Delsarte–Yudin bounds for 33 axes on ℝP² with the double-Gaussian potential exp(−4r²) − 0.5 exp(−12r²)

N = 33 undirected axes in ℝ³ act as classical particles. Two at an angle θ have the distance r = sin θ. The energy E sums exp(−4r²) − 0.5 exp(−12r²) over all 528 pairs, and E₀ is its minimum. Particles may coincide.

Bounds are rounded outwards (lower ones down, upper ones up). Gaps and the slack on the trial come from the printed bounds, and shares of the slack are rounded so that they add up.

Write exp(−4r²) − 0.5 exp(−12r²) as f(t), with t = cos²θ. The zonal polynomials of ℝP² are P₁ = (3t − 1)/2, P₂ = (35t² − 30t + 3)/8, P₃ = (231t³ − 315t² + 105t − 5)/16, P₄ = (6435t⁴ − 12012t³ + 6930t² − 1260t + 35)/128, P₅ = (46189t⁵ − 109395t⁴ + 90090t³ − 30030t² + 3465t − 63)/256, … By the addition theorem, each structure factor S_k = 1 + (2/33) Σ_pairs P_k(t) is a sum of squares. For h = Σ c_k P_k,
E = 544.5 c₀ − 16.5 h(1) + Σ_pairs (f − h) + 16.5 Σ_(k≥1) c_k S_k,
so E₀ ≥ 544.5 c₀ − 16.5 h(1) if h ≤ f and c₁, c₂, … ≥ 0. Numerically f = 0.129 + 0.325 P₁ + 0.156 P₂ + 0.00129 P₃ − 0.0437 P₄ − 0.0354 P₅ − 0.0190 P₆ + … The negative P₄ term rules out h = f.

Linear programs find h, and interval arithmetic proves h ≤ f. The dual optimum (uncertified) gives a particle w partners at each contact point t, and its first negative S_k shows the least degree worth trying next.
degree | t (w) with w ≥ 0.01 | f(t) | lower bound | next S_k ≤ −0.002 (k ≤ 30) | seconds
1 | 0.313 (32) | 0.064 | 33.6 | S₂ = −11 | 0.04
2 | 0 (12.1), 0.444 (17.8), 1 (2.1) | 0.018, 0.108, 0.5 | 52.492 | S₃ = −0.98 | 0.03
3 | 0 (11.7), 0.429 (18), 1 (2.3) | 0.018, 0.101, 0.5 | 52.513 | S₅ = −1.3 | 0.04
5 | 0.007 (12.2), 0.437 (17.6), 1 (2.3) | 0.019, 0.105, 0.5 | 52.625 | – | 0.04

The best of 300 descents puts the particles on 10 sites, to within r = 0.02: 3 sites holding 4 and 7 sites holding 3. Pairs of sites lie at t = 0 (×9), 0.020 (×6), 0.021 (×3), 1/4 (×3), 0.428 (×6), 0.429 (×12), 0.510 (×6). Its S_k start 0.0058, 0.0014, 1.0, 10, 0.44, 1.8. Its verified energy gives 52.625 ≤ E₀ ≤ 53.044. Random positions average 68.02, so the correlation energy (the amount that the upper bound saves) is 14.98. Relative to the correlation energy, the gap is 130% at degree 1, 3.7% at 2, 3.5% at 3 and 2.8% at 5.

A short certificate is exactly
h = 0.11178 + 0.2661 P₁ + 0.1125 P₂ + 0.0041 P₃ + 0.0055 P₅,
with h ≤ f proved on 10 subintervals. It has h(1) = 0.49998 against f(1) = 0.5, so E₀ ≥ 52.614. Its slack on the trial is 0.430. From unrounded values, the S_k supply 31.8% of that, including S₁ (5.9%), S₃ (16.1%) and S₅ (9.2%). The table shares out the rest, assigning the trial's pairs to the nearest local minimum of f − h.
t | P₁, P₂, P₃, P₅ | f | h | pairs | share of slack
0.007 | −0.49, 0.349, −0.268, −0.157 | 0.01883 | 0.01882 | 189 | 1.9%
0.437 | 0.156, −0.428, 0.0005, −0.073 | 0.10461 | 0.10458 | 300 | 66.1%
1 | 1, 1, 1, 1 | 0.50000 | 0.49998 | 39 | 0.2%

The same h gives E₀ ≥ 0.05589N² − 0.24999N for every N.
N | lower | trial's sites × occupancy | upper
31 | 45.960 | 2×4 + 7×3 + 1×2 | 46.442
32 | 49.231 | 2×4 + 8×3 | 49.643
33 | 52.614 | 3×4 + 7×3 | 53.044
34 | 56.109 | 4×4 + 6×3 | 56.509
35 | 59.715 | 5×4 + 5×3 | 60.188

Must particles come close? If all pairs have r ≥ r₀, h ≤ f is only needed there, and degree 30 gives E ≥ 52.672 for r₀ = 0.02, E ≥ 52.942 for r₀ = 0.05 and E ≥ 53.897 for r₀ = 0.1. The last exceeds the upper bound, so every ground state has a pair with r < 0.1.